Four bosons on a ring with two barriers

Four bosons (ħ = m = 1) move in the continuum on a ring of circumference 10, with −5 ≤ x ≤ 5, in the potential v(x) = 0.2χ[−2.75, −2.25] + 2χ[2.25, 2.75], where χ is 1 on its interval and 0 elsewhere. They have the Gaussian repulsion w(r) = 2 exp(−r²) along the chord r = (10/π)|sin(πΔx/10)|. E is the lowest level without flux. What does a flux Φ of half a quantum do?

Bounds, including those on one-particle levels, are rounded outwards (lower ones down, upper ones up). Gaps come from the printed numbers.

The lowest one-particle levels are:
Φ | orbital | free wavenumber | energy to first order in v | certified at least
0 | 1 | 0 | 0 + 0.110 | 0.052
0 | 2, 3 | ±(1/5)π | 0.197 + 0.110 ± 0.108 | 0.199, 0.354
0 | 4, 5 | ±(2/5)π | 0.790 + 0.110 ± 0.103 | 0.796, 0.990
½ | 1, 2 | ±(1/10)π | 0.049 + 0.110 ± 0.090 | 0.068, 0.147
Dropping w gives E ≥ 4 × 0.052 = 0.208.

A preliminary trial state gives E ≤ 1.56. Bazley's inequality w ≥ P[P(w + c)⁻¹P]⁻¹P − c holds for any projection P and shift c > 0. If P keeps the orbital products with energy under the cutoff 1.56 + 6c, all others stay at or above 1.56, and a finite matrix gives the bound. Projected singly, the pairs in the orbitals (1,1,1,1), even or odd under exchange, would trade means for harmonic means:
pair | number | ⟨w⟩ | 1/⟨1/(w + 0.02)⟩ − 0.02
(1,1) even | 6 | 0.435 | 0.022
First order is about 0.208 + 6 × 0.435 ≈ 2.818. The cutoff 1.68 keeps 29 states and gives 0.755. The best trial state's main configurations in the first eight orbitals have these uncertified weights.
orbitals | energy | in that matrix's lowest state | in the best trial state
(1,1,1,1) | 4 × 0.052 = 0.208 | 0.7599 | 0.4120
(1,1,1,3) | 3 × 0.052 + 0.354 = 0.510 | 0.1686 | 0.1677
(1,1,2,2) | 2 × 0.052 + 2 × 0.199 = 0.502 | 0.0402 | 0.1296
(1,2,3,4) | 0.052 + 0.199 + 0.354 + 0.796 = 1.401 | 0.0054 | 0.0545
(1,3,3,3) | 0.052 + 3 × 0.354 = 1.114 | 0.0074 | 0.0380
(1,1,4,4) | 2 × 0.052 + 2 × 0.796 = 1.696 | left out | 0.0287
(1,1,3,3) | 2 × 0.052 + 2 × 0.354 = 0.812 | 0.0052 | 0.0238
all others | – | 0.0133 | 0.1457

Rayleigh–Ritz gives upper bounds, and gaps are relative to w's effect, 1.29.
c | cutoff | states | lower | upper | gap | time
0.02 | 1.68 | 29 | 0.75 | 1.75 | 78% | 40 ms
0.2 | 2.76 | 75 | 1.37 | 1.58 | 16% | 60 ms
0.5 | 4.56 | 183 | 1.482 | 1.498 | 1.2% | 80 ms
1 | 7.56 | 467 | 1.49378 | 1.49448 | 0.054% | 0.17 s
2 | 13.56 | 1368 | 1.49418 | 1.49440 | 0.017% | 1.4 s
At the fixed cutoff 7.56, c = 0.05 gives 1.49061, c = 0.5 gives 1.49340, c = 1 gives 1.49378 and c = 1.1 gives only the omitted states' 7.56 − 6 × 1.1 = 0.96. Altogether 1.49418 ≤ E ≤ 1.49440.

The same method encloses the other state.
state | bound without w | main orbitals and weight | lower | upper | minus E
lowest level at Φ = ½ | 0.272 | (1,1,2,2), 26% | 1.60772 | 1.60792 | [0.11332, 0.11374]
The flux raises the ground state by between 0.11332 and 0.11374.

Other repulsions give:
w | ground state at Φ = 0 | at Φ = ½ | shift
0.2 exp(−r²) | [0.42919, 0.42966] | [0.52320, 0.52355] | [0.09354, 0.09436]
0.5 exp(−r²) | [0.68244, 0.68340] | [0.7955, 0.7967] | [0.11210, 0.11426]
exp(−r²) | [1.01199, 1.01282] | [1.13303, 1.13389] | [0.12021, 0.12190]
3 exp(−r²) | [1.8410, 1.8441] | [1.9430, 1.9462] | [0.0989, 0.1052]